Completing the square for HeH₅⁶⁺ as a centred square pyramid

Nucleus 1 (charge 1) is at (0,0,0); nuclei 2–5 (charge 1) are at height z = 0, 0.8 from the z axis, at azimuths 0°, 90°, 180° and 270°; nucleus 6 (charge 2) is at (0,0,0.64). They are held fixed. An electron in ℝ³, at distances r₁, …, r₆ from them, has H = −½Δ − 1/r₁ − … − 1/r₅ − 2/r₆ in atomic units. We bound its ground energy E from below by an inequality that holds point by point.

Bounds are rounded outwards (lower ones down, upper ones up), and the proved floor on W also leaves a small margin. Gaps, and the percentages of them closed, come from the printed numbers.

For any real vector field F, ‖∇ψ + Fψ‖² ≥ 0 shows that E is at least the infimum of W = V + ½div F − ½|F|², V being H's potential. With unit vectors uᵢ pointing away from the nuclei, div uᵢ = 2/rᵢ. So F = u₁ + u₂ + u₃ + u₄ + u₅ + 2u₆ cancels V exactly, but reaches |F| = 7 far away and proves only E ≥ −24.5.

The point group C₄v makes the sites within {2–5} equivalent. The distances are
site | to 1 | to 2 | to 3 | to 4 | to 5 | to 6
1 | 0 | 0.8 | 0.8 | 0.8 | 0.8 | 0.64
2 | 0.8 | 0 | 1.13 | 1.6 | 1.13 | 1.02
6 | 0.64 | 1.02 | 1.02 | 1.02 | 1.02 | 0

Keep those cusps but let F = Σ fᵢuᵢ weaken with tᵢ = rᵢ/(rᵢ + 0.8). Then V + ½div F = Σ [(fᵢ − Zᵢ)/rᵢ + ½uᵢ·∇fᵢ], Zᵢ being the charges. Tuning the coefficients, and then searching among round ones nearby, gives
f₁ = 1 − 1.5t₁ + 0.5t₁² + 1.5t₁(t₂+t₃+t₄+t₅) + 4.5t₁t₆,
f₂ = 1 − 2t₂ − 4t₂² + t₂t₁ + t₂(t₃+t₅),
f₆ = 2 − 2t₆ − 3.5t₆² + 3t₆t₁ + 0.5t₆(t₂+t₃+t₄+t₅),
and the others by symmetry. Far away every t is 1, so Σ fᵢ = 10.5 + 4×(−2) + 1.5 = 4 and W = −8. At some nearer points, in floating point, with W from the two rounded columns before it:
point | all tᵢ | all fᵢ | V + ½div F | ½F² | W
centroid | 0.12 0.50 0.50 0.50 0.50 0.40 | 1.40 −0.45 −0.45 −0.45 −0.45 1.18 | −7.701 | 0.0003 | −7.701
midway 1–6 | 0.29 0.52 0.52 0.52 0.52 0.29 | 1.87 −0.43 −0.43 −0.43 −0.43 1.68 | −7.643 | 0.101 | −7.744
midway 1–2 | 0.33 0.33 0.53 0.60 0.53 0.49 | 2.28 0.35 −0.50 −0.81 −0.50 1.17 | −6.201 | 1.330 | −7.531
midway 2–6 | 0.39 0.39 0.54 0.61 0.54 0.39 | 2.40 0.19 −0.51 −0.80 −0.51 1.55 | −6.178 | 1.510 | −7.688
midway 2–3 | 0.41 0.41 0.41 0.61 0.61 0.52 | 2.70 0.08 0.08 −0.84 −0.84 1.21 | −5.515 | 2.394 | −7.909
At a nucleus W stays finite, but can depend on the direction of approach: −7.50 ± 0.03 at 1, −5.96 ± 0.82 at 2 and −7.03 ± 0.09 at 6. The lowest value that a search finds is −8.048, at the distances 0.84, 1.3, 0.98, 0.98, 1.3, 0.37 from the nuclei. Points prove nothing between them, so interval arithmetic covers space, up to symmetry, with about 100000 boxes, and proves W ≥ −8.06 in all of them and beyond. Hence E ≥ −8.06.

W is concave in the coefficients, so tuning them is a convex problem. The proved floors below come from unrounded coefficients, tuned with a penalty on their size and a margin far away to spare boxes; the last column is the optimum without those, on sample points and uncertified. If ten million boxes give no proof, the penalty is raised, and the table counts only the last try. Gaps are measured from the top of −7.7885 ≤ E ≤ −7.7850, which 16 Sturmian shells give in 2.5 s.
terms in fᵢ | coefficients | E ≥ | gap/(−E) | boxes | time | optimum
tᵢ | 3 | −11.2 | 44% | 2000 | 0.1 s | −11.2
up to tᵢ² | 6 | −9.96 | 28% | 5000 | 0.2 s | −9.89
up to tᵢ⁴ | 12 | −8.72 | 12% | 600000 | 1.0 s | −8.66
up to tᵢ², tᵢtⱼ | 14 | −7.9 | 1.5% | 900000 | 3.7 s | −7.89
up to tᵢ³, tᵢtⱼ | 17 | −7.878 | 1.2% | 2000000 | 7.1 s | −7.871
up to tᵢ⁴, tᵢtⱼ, tᵢ²tⱼ, tᵢtⱼ² | 36 | −7.82 | 0.45% | 9000000 | 32 s | −7.800

From the optimum −9.89, two more powers of tᵢ close 58% of the gap, and the products tᵢtⱼ instead close 95%. Leaving out one product and its symmetric partners lowers the optimum −7.89 to −8.02 for t₁t₆ (0.64 apart), −7.97 for t₁t₂ (0.8 apart) and −7.93 for t₂t₆ (1.02 apart), but widens the fourth row's optimal gap by under a fifth for t₂t₃ (1.13 apart) or t₂t₄ (1.6 apart).